Ising model on the honeycomb lattice, with J₁, J₂ and J₅

The infinite honeycomb lattice consists of the integer points (x, y) with x − y not divisible by 3, with metric R² = x² + xy + y². Each site has a spin σ = ±1, and H = Σ J σᵢσⱼ, counting each pair once, with couplings labelled by symmetry class.

class | R² | example | pairs per site
1 | 1 | (1,0) to (0,1) | 3/2
2 | 3 | (2,0) to (0,1) | 3
5 | 9 | (−2,0) to (1,0) | 3

Bound the ground-state energy per site, E₀, for (J₁, J₂, J₅) = (−3, −1, 1), (1, 1, 1), (5, −1, 2), (−3, 2, 1), (12, 4, −1), (2, 1, −1), (−12, 5, −2) and (5, −1, 1).

With spatial averages C = ⟨σᵢσⱼ⟩, the energy per site is E = (3/2)J₁C₁ + 3J₂C₂ + 3J₅C₅. An inequality that holds in every state of a small cluster can be averaged over all the cluster's symmetry images. That makes it a linear constraint on these moments in any configuration, periodic or not. Below, a, b, c, … are the values on a cluster's sites, in order, and brackets give the classes of their pairs. Each step adds a constraint that the last optimum violates, and minimizes E again. The steps were picked from a wider search, with the final certificate known.

For (−3, −1, 1), E = −(9/2)C₁ − 3C₂ + 3C₅. Term by term, E ≥ −21/2 at the moments (C₁, C₂, C₅) = (1, 1, −1).
On the triangle a (−1,0), b (2,0), c (0,1) [ac, bc in class 2; ab in 5], ⟨(a+b−c)²⟩ = 3 − 4C₂ + 2C₅ ≥ 1, as the sum is odd, so L₁ = 1 − 2C₂ + C₅ ≥ 0. It was −2 at the last optimum; now linear programming gives E ≥ −15/2 at (1, 0, −1).
On the triangle a (1,0), b (2,0), c (0,1) [ab, ac in 1; bc in 2], (b+c−a)² ≥ 1 gives L₂ = 1 − 2C₁ + C₂ ≥ 0. It was −1; now E ≥ −21/4 at (1/2, 0, −1).
On (0,1), (3,1), (0,4) [all pairs in class 5], (a+b+c)² ≥ 1 gives L₃ = 1 + 3C₅ ≥ 0. It was −2; now E ≥ −5 at (2/3, 1/3, −1/3).
The certificate is E + 5 = (21/8)L₁ + (9/4)L₂ + (1/8)L₃, in which no term is negative. From above, a search of periodic cells suggests σ = −1 only where x − y ≡ 1, 2, 4, 5 mod 12 (8-site cell). Per cell 2 of 12, 8 of 24 and 16 of 24 pairs are antiparallel, which matches the optimum, so E₀ = −5.
Relative to the ordering energy (a uniformly random configuration’s energy minus this one’s), 5, the gap went 110%, 50%, 5.0%, 0, and dropping one constraint reopens it to 70% (L₁), 30% (L₂) or 5.0% (L₃). For general couplings the multipliers are (−3J₁ − 12J₂)/8 on L₁, −3J₁/4 on L₂ and (J₁ + 4J₂ + 8J₅)/8 on L₃. Varying J₅ alone, the proof holds for J₅ ≥ 7/8. Below 7/8 the structure is beaten by σ = +1 everywhere, with moments (1, 1, 1).

For (1, 1, 1), E = (3/2)C₁ + 3C₂ + 3C₅. With L₁ to L₃, E ≥ −11/2 at (−1, −1, −1/3).
On (2,0), (0,1), (1,2) [all pairs in class 2], (a+b+c)² ≥ 1 gives L₄ = 1 + 3C₂ ≥ 0. It was −2; now E ≥ −7/2 at (−1, −1/3, −1/3).
On the sites of L₂, (a+b+c)² ≥ 1 gives L₅ = 1 + 2C₁ + C₂ ≥ 0. It was −4/3; now E ≥ −5/2 at (−1/3, −1/3, −1/3).
The certificate is E + 5/2 = L₃ + (3/4)L₄ + (3/4)L₅. Take σ = −1 only where x + y ≡ 0 mod 2 (4-site cell). Per cell 4 of 6, 8 of 12 and 8 of 12 pairs are antiparallel, which matches the optimum, so E₀ = −5/2.
Relative to the ordering energy, 5/2, the gap went 120%, 40%, 0, and dropping one constraint reopens it to 80% (L₃), 60% (L₄) or 40% (L₅). The simpler choice of σ = −1 only where x − y ≡ 1 mod 3 (2-site cell) has moments (−1, 1, 1), so the certificate's nonzero terms are L₃ = 4 and L₄ = 4, and it lies 4 + (3/4)·4 = 7 above the lower bound.

For (5, −1, 2), E = (15/2)C₁ − 3C₂ + 6C₅. With L₁ to L₅, E ≥ −8 at (−2/3, 1/3, −1/3).
The certificate is E + 8 = (27/8)L₁ + (7/8)L₃ + (15/4)L₅. Take σ = −1 only where x − y ≡ 1, 4, 8, 11 mod 12 (8-site cell). Per cell 10 of 12, 8 of 24 and 16 of 24 pairs are antiparallel, which matches the optimum, so E₀ = −8.
Relative to the ordering energy, 8, dropping one constraint reopens the gap to 56% (L₁), 22% (L₃) or 31% (L₅). For general couplings the multipliers are (3J₁ − 12J₂)/8 on L₁, (4J₂ + 8J₅ − J₁)/8 on L₃ and 3J₁/4 on L₅. Varying J₂ alone, the proof holds for −11/4 ≤ J₂ ≤ 5/4. Below −11/4 the structure is beaten by σ = −1 only where x − y ≡ 1 mod 3 (2-site cell), with moments (−1, 1, 1). Above 5/4 it is beaten by σ = −1 only where x + y ≡ 0 mod 2 (4-site cell), with moments (−1/3, −1/3, −1/3).

For (−3, 2, 1), E = −(9/2)C₁ + 6C₂ + 3C₅. With L₁ to L₅, E ≥ −9/2 at (1/3, −1/3, −1/3).
The certificate is E + 9/2 = (9/4)L₂ + L₃ + (5/4)L₄. Take σ = −1 only where x − y ≡ 1, 2 mod 6 (4-site cell). Per cell 2 of 6, 8 of 12 and 8 of 12 pairs are antiparallel, which matches the optimum, so E₀ = −9/2.
Relative to the ordering energy, 9/2, dropping one constraint reopens the gap to 67% (L₂), 44% (L₃) or 56% (L₄). As C₁ = 1/3 − (1/2)L₂ + (1/6)L₄, any configuration within ε of E₀ has 1/3 − (2/9)ε ≤ C₁ ≤ 1/3 + (2/15)ε.

For (12, 4, −1), E = 18C₁ + 12C₂ − 3C₅. With L₁ to L₅, E ≥ −13 at (−1/3, −1/3, 1).
On a (1,−1), b (−1,0), c (1,0), d (2,0), e (0,1), f (0,2) [ac, cd, ce, ef in 1; ab, ad, ae, be, cf, de in 2; bc, df in a further class 3, with R² = 4; af, bf in a further class 4, with R² = 7; bd in 5], ⟨(a−b+2c+2d+e+f)²⟩ = 12 + 18C₁ + 10C₂ − 4C₅, so L₆ = 6 + 9C₁ + 5C₂ − 2C₅ ≥ 0. It was −2/3; now E ≥ −12 at (−1/3, −1/3, 2/3).
On a (1,0), b (2,0), c (−1,1), d (0,1), e (2,1), f (0,2), add these lines, whose means follow the arrows:
  2cd + ab + ad + be + df → 6C₁
  ac + af + bd + cf → 4C₂
  −2ce → −2C₅
  bf − de → 0, in class 3
Over 2⁶ states the least sum is −4, so L₇ = 2 + 3C₁ + 2C₂ − C₅ ≥ 0. It was −1/3; now E ≥ −11 at (−1/3, −1/3, 1/3).
The certificate is E + 11 = (1/2)L₄ + (9/2)L₅ + 3L₇. Take σ = −1 only where 4x − y ≡ 1, 2, 4, 11 mod 12 (8-site cell). Per cell 8 of 12, 16 of 24 and 8 of 24 pairs are antiparallel, which matches the optimum, so E₀ = −11.
Relative to the ordering energy, 11, the gap went 18%, 9.1%, 0, and dropping one constraint reopens it to 9.1% (L₄), 18% (L₅) or 9.1% (L₇). As C₁ = −1/3 − (1/6)L₄ + (1/2)L₅, any configuration within ε of E₀ has −1/3 − (1/3)ε ≤ C₁ ≤ −1/3 + (1/9)ε.

For (2, 1, −1), E = 3C₁ + 3C₂ − 3C₅. With L₁ to L₇, E ≥ −13/3 at (−1/9, −1/3, 1).
The certificate is E + 13/3 = (1/3)L₄ + L₇ + 2(1 − C₅). Take σ = −1 only at (1,0), (0,1), (1,2), with periods (3,0), (0,3) (6-site √3×√3 cell). Per cell 5 of 9, 12 of 18 and 0 of 18 pairs are antiparallel, which matches the optimum, so E₀ = −13/3.
Relative to the ordering energy, 13/3, dropping one constraint reopens the gap to 8.8% (L₄) or 10% (L₇). For general couplings the multipliers are (3J₂ − J₁)/3 on L₄, J₁/2 on L₇ and (−J₁ − 6J₅)/2 on (1 − C₅). Varying J₅ alone, the proof holds for J₅ ≤ −1/3. Above −1/3 the structure is beaten by σ = −1 only where 4x − y ≡ 1, 2, 4, 11 mod 12 (8-site cell), with moments (−1/3, −1/3, 1/3).

For (−12, 5, −2), E = −18C₁ + 15C₂ − 6C₅. With L₁ to L₇, E ≥ −17 at (1/3, −1/3, 1).
On the sites of L₆, ⟨(b+2c+f−a−2d−e)²⟩ = 12 − 18C₁ + 10C₂ − 4C₅, so L₈ = 6 − 9C₁ + 5C₂ − 2C₅ ≥ 0. It was −2/3; now E ≥ −47/3 at (7/27, −1/3, 1).
On the sites of L₇, add:
  −(ab + ad + be + df) − 2cd → −6C₁
  ac + af + bd + cf → 4C₂
  −2ce → −2C₅
  de − bf → 0, in class 3
Over 2⁶ states the least sum is −4, so L₉ = 2 − 3C₁ + 2C₂ − C₅ ≥ 0. It was −4/9; now E ≥ −13 at (1/3, −1/3, 1/3).
The certificate is E + 13 = L₄ + 6L₉. Take σ = +1 only where y ≡ 0 mod 3 (6-site √3×√3 cell). Per cell 4 of 9, 12 of 18 and 0 of 18 pairs are antiparallel, and the moments are (1/9, −1/3, 1), so E₀ = −13.
Relative to the ordering energy, 13, the gap went 31%, 21%, 0, and dropping one constraint reopens it to 15% (L₄) or 21% (L₉). The simpler choice of σ = −1 only where x − y ≡ 1, 2 mod 6 (4-site cell) has moments (1/3, −1/3, −1/3), so the certificate's nonzero term is L₉ = 2/3, and it lies 6·(2/3) = 4 above the lower bound.

For (5, −1, 1), E = (15/2)C₁ − 3C₂ + 3C₅. With L₁ to L₉, E ≥ −15/2 at (−1, 1, 1).
The certificate is E + 15/2 = 3L₁ + 3L₅ + (3/2)(1 + C₁). Take σ = −1 only where x − y ≡ 1 mod 3 (2-site cell). Per cell 3 of 3, 0 of 6 and 0 of 6 pairs are antiparallel, which matches the optimum, so E₀ = −15/2.
Relative to the ordering energy, 15/2, dropping one constraint reopens the gap to 53% (L₁) or 19% (L₅). As C₂ = 1 + L₅ − 2(1 + C₁), and C₂ ≤ 1 always, any configuration within ε of E₀ has 1 − (4/3)ε ≤ C₂ ≤ 1.

The searches whose results were kept took 0.7 s.